An exotic atom with one π⁻ and two μ⁻ around a charge 4

One π⁻ and two μ⁻, with masses rounded to 4/3 and 1, move in the continuum around a fixed point charge, with Coulomb forces alone: H = Σ (pᵢ²/(2mᵢ) − 4/rᵢ) + Σ 1/rᵢⱼ. The μ⁻ are spin-½ fermions. Bound the lowest energy E.

Final and intermediate bounds are rounded outwards (lower ones down, upper ones up). Gaps come from the printed bounds.

1. No repulsion. The 1s orbitals have exponents 16/3 and 4 and energies −32/3 and −8, so E ≥ −32/3 − 2·8 = −80/3 ≥ −26.667.

2. Pair projections. By Cauchy–Schwarz, 1/rᵢⱼ is at least 1/⟨rᵢⱼ⟩ times the projector on both being in 1s. For 1s exponents a and b, ⟨r⟩ = 3/(2a) + 3/(2b) − (3a² + 7ab + 3b²)/(2(a + b)³). With lengths in units of 1/4:
π⁻μ⁻: ⟨r⟩ = 3/(8/3) + 3/2 − (3·(4/3)² + 7·(4/3) + 3·1²)/(2·(7/3)³) ≤ 1.930, and 4/1.930 ≥ 2.0725
μ⁻μ⁻: ⟨r⟩ = 35/16 ≤ 2.188, and 4/2.188 ≥ 1.8281
Leaving 1s costs at least 8 for π⁻ and 6 for μ⁻. The projectors commute, so it's enough to list the extra energy by how many of each species stay in 1s:
(1, 2): 2·2.0725 + 1.8281 = 5.9731
(1, 1): 6 + 2.0725 = 8.0725
(0, 2): 8 + 1.8281 = 9.8281
In all other cases the excitations alone cost more than the first row. The least is at (1, 2), so E ≥ −80/3 + 5.9731 ≥ −20.694.

3. A trial state. The orbital e^(−ar) has ⟨p²⟩ = a² and ⟨1/r⟩ = a, and repels e^(−br) by ab(a² + 3ab + b²)/(a + b)³. Use e^(−5r) for π⁻ and e^(−3.2r) for μ⁻, with opposite spins for the two μ⁻.
π⁻: 5²/(8/3) − 4·5 = −10.625
μ⁻: 3.2²/2 − 4·3.2 = −7.68
π⁻μ⁻: ⟨1/r⟩ = 5·3.2·(5² + 3·5·3.2 + 3.2²)/8.2³ ≤ 2.4156
μ⁻μ⁻: ⟨1/r⟩ = 5·3.2/8 = 2
E ≤ −10.625 − 2·7.68 + 2·2.4156 + 2 ≤ −19.153.

Result: −20.694 ≤ E ≤ −19.153. The gap is 20.5% of the trial energy's rise above step 1, 7.514. The trial orbitals correspond to charges of about 3.75 for π⁻ and 3.20 for μ⁻.

Second case. One π⁻ and two μ⁻, with masses rounded to 4/3 and 1, move in the continuum around a fixed point charge, with Coulomb forces alone: H = Σ (pᵢ²/(2mᵢ) − 8/rᵢ) + Σ 1/rᵢⱼ.

1. No repulsion. The 1s orbitals have exponents 32/3 and 8 and energies −128/3 and −32, so E ≥ −128/3 − 2·32 = −320/3 ≥ −106.67.

2. Pair projections. With lengths in units of 1/8:
π⁻μ⁻: ⟨r⟩ = 3/(8/3) + 3/2 − (3·(4/3)² + 7·(4/3) + 3·1²)/(2·(7/3)³) ≤ 1.930, and 8/1.930 ≥ 4.145
μ⁻μ⁻: ⟨r⟩ = 35/16 ≤ 2.188, and 8/2.188 ≥ 3.656
Leaving 1s costs at least 32 for π⁻ and 24 for μ⁻.
(1, 2): 2·4.145 + 3.656 = 11.946
(1, 1): 24 + 4.145 = 28.145
(0, 2): 32 + 3.656 = 35.656
In all other cases the excitations alone cost more than the first row. The least is at (1, 2), so E ≥ −320/3 + 11.946 ≥ −94.73.

3. A trial state. Use e^(−10r) for π⁻ and e^(−7.2r) for μ⁻, with opposite spins for the two μ⁻.
π⁻: 10²/(8/3) − 8·10 = −42.5
μ⁻: 7.2²/2 − 8·7.2 = −31.68
π⁻μ⁻: ⟨1/r⟩ = 10·7.2·(10² + 3·10·7.2 + 7.2²)/17.2³ ≤ 5.205
μ⁻μ⁻: ⟨1/r⟩ = 5·7.2/8 = 4.5
E ≤ −42.5 − 2·31.68 + 2·5.205 + 4.5 = −90.95.

Result: −94.73 ≤ E ≤ −90.95. The gap is 24.0% of the trial energy's rise above step 1, 15.72. The trial orbitals correspond to charges of about 7.50 for π⁻ and 7.20 for μ⁻. Each particle outside 1s adds at least 16.1 in step 2, where (1, 1) is the cheapest of all cases, so their mean number in the ground state is at most 3.78/16.1 ≤ 0.24.

Third case. Two π⁻ and one μ⁻, with masses rounded to 4/3 and 1, move in the continuum around a fixed point charge, with Coulomb forces alone: H = Σ (pᵢ²/(2mᵢ) − 4/rᵢ) + Σ 1/rᵢⱼ. The π⁻ are bosons.

1. No repulsion. The 1s orbitals have exponents 16/3 and 4 and energies −32/3 and −8, so E ≥ −2·(32/3) − 8 = −88/3 ≥ −29.34.

2. Pair projections. With lengths in units of 1/4:
π⁻π⁻: ⟨r⟩ = 35/(16·(4/3)) ≤ 1.641, and 4/1.641 ≥ 2.437
π⁻μ⁻: ⟨r⟩ = 3/(8/3) + 3/2 − (3·(4/3)² + 7·(4/3) + 3·1²)/(2·(7/3)³) ≤ 1.930, and 4/1.930 ≥ 2.072
Leaving 1s costs at least 8 for π⁻ and 6 for μ⁻.
(2, 1): 2.437 + 2·2.072 = 6.581
(2, 0): 6 + 2.437 = 8.437
(1, 1): 8 + 2.072 = 10.072
In all other cases the excitations alone cost more than the first row. The least is at (2, 1), so E ≥ −88/3 + 6.581 ≥ −22.76.

3. A trial state. Use e^(−4.7r) for π⁻ and e^(−3r) for μ⁻.
π⁻: 4.7²/(8/3) − 4·4.7 ≤ −10.51
μ⁻: 3²/2 − 4·3 = −7.5
π⁻π⁻: ⟨1/r⟩ = 5·4.7/8 ≤ 2.938
π⁻μ⁻: ⟨1/r⟩ = 4.7·3·(4.7² + 3·4.7·3 + 3²)/7.7³ ≤ 2.267
E ≤ −2·10.51 − 7.5 + 2.938 + 2·2.267 ≤ −21.04.

Result: −22.76 ≤ E ≤ −21.04. The gap is 20.7% of the trial energy's rise above step 1, 8.3. The trial orbitals correspond to charges of about 3.53 for π⁻ and 3.00 for μ⁻.

Fourth case. Two π⁻ and one μ⁻, with masses rounded to 4/3 and 1, move in the continuum around a fixed point charge, with Coulomb forces alone: H = Σ (pᵢ²/(2mᵢ) − 8/rᵢ) + Σ 1/rᵢⱼ. The π⁻ are bosons.

1. No repulsion. The 1s orbitals have exponents 32/3 and 8 and energies −128/3 and −32, so E ≥ −2·(128/3) − 32 = −352/3 ≥ −117.34.

2. Pair projections. With lengths in units of 1/8:
π⁻π⁻: ⟨r⟩ = 35/(16·(4/3)) ≤ 1.641, and 8/1.641 ≥ 4.875
π⁻μ⁻: ⟨r⟩ = 3/(8/3) + 3/2 − (3·(4/3)² + 7·(4/3) + 3·1²)/(2·(7/3)³) ≤ 1.930, and 8/1.930 ≥ 4.145
Leaving 1s costs at least 32 for π⁻ and 24 for μ⁻.
(2, 1): 4.875 + 2·4.145 = 13.165
(2, 0): 24 + 4.875 = 28.875
(1, 1): 32 + 4.145 = 36.145
In all other cases the excitations alone cost more than the first row. The least is at (2, 1), so E ≥ −352/3 + 13.165 = −62501/600 ≥ −104.17.

3. A trial state. Use e^(−10r) for π⁻ and e^(−7r) for μ⁻.
π⁻: 10²/(8/3) − 8·10 = −42.5
μ⁻: 7²/2 − 8·7 = −31.5
π⁻π⁻: ⟨1/r⟩ = 5·10/8 = 6.25
π⁻μ⁻: ⟨1/r⟩ = 10·7·(10² + 3·10·7 + 7²)/17³ ≤ 5.116
E ≤ −2·42.5 − 31.5 + 6.25 + 2·5.116 ≤ −100.01.

Result: −104.17 ≤ E ≤ −100.01. The gap is 24.0% of the trial energy's rise above step 1, 17.33. The trial orbitals correspond to charges of about 7.50 for π⁻ and 7.00 for μ⁻. Each particle outside 1s adds at least 15.7 in step 2, where (2, 0) is the cheapest of all cases, so their mean number in the ground state is at most 4.16/15.7 ≤ 0.27.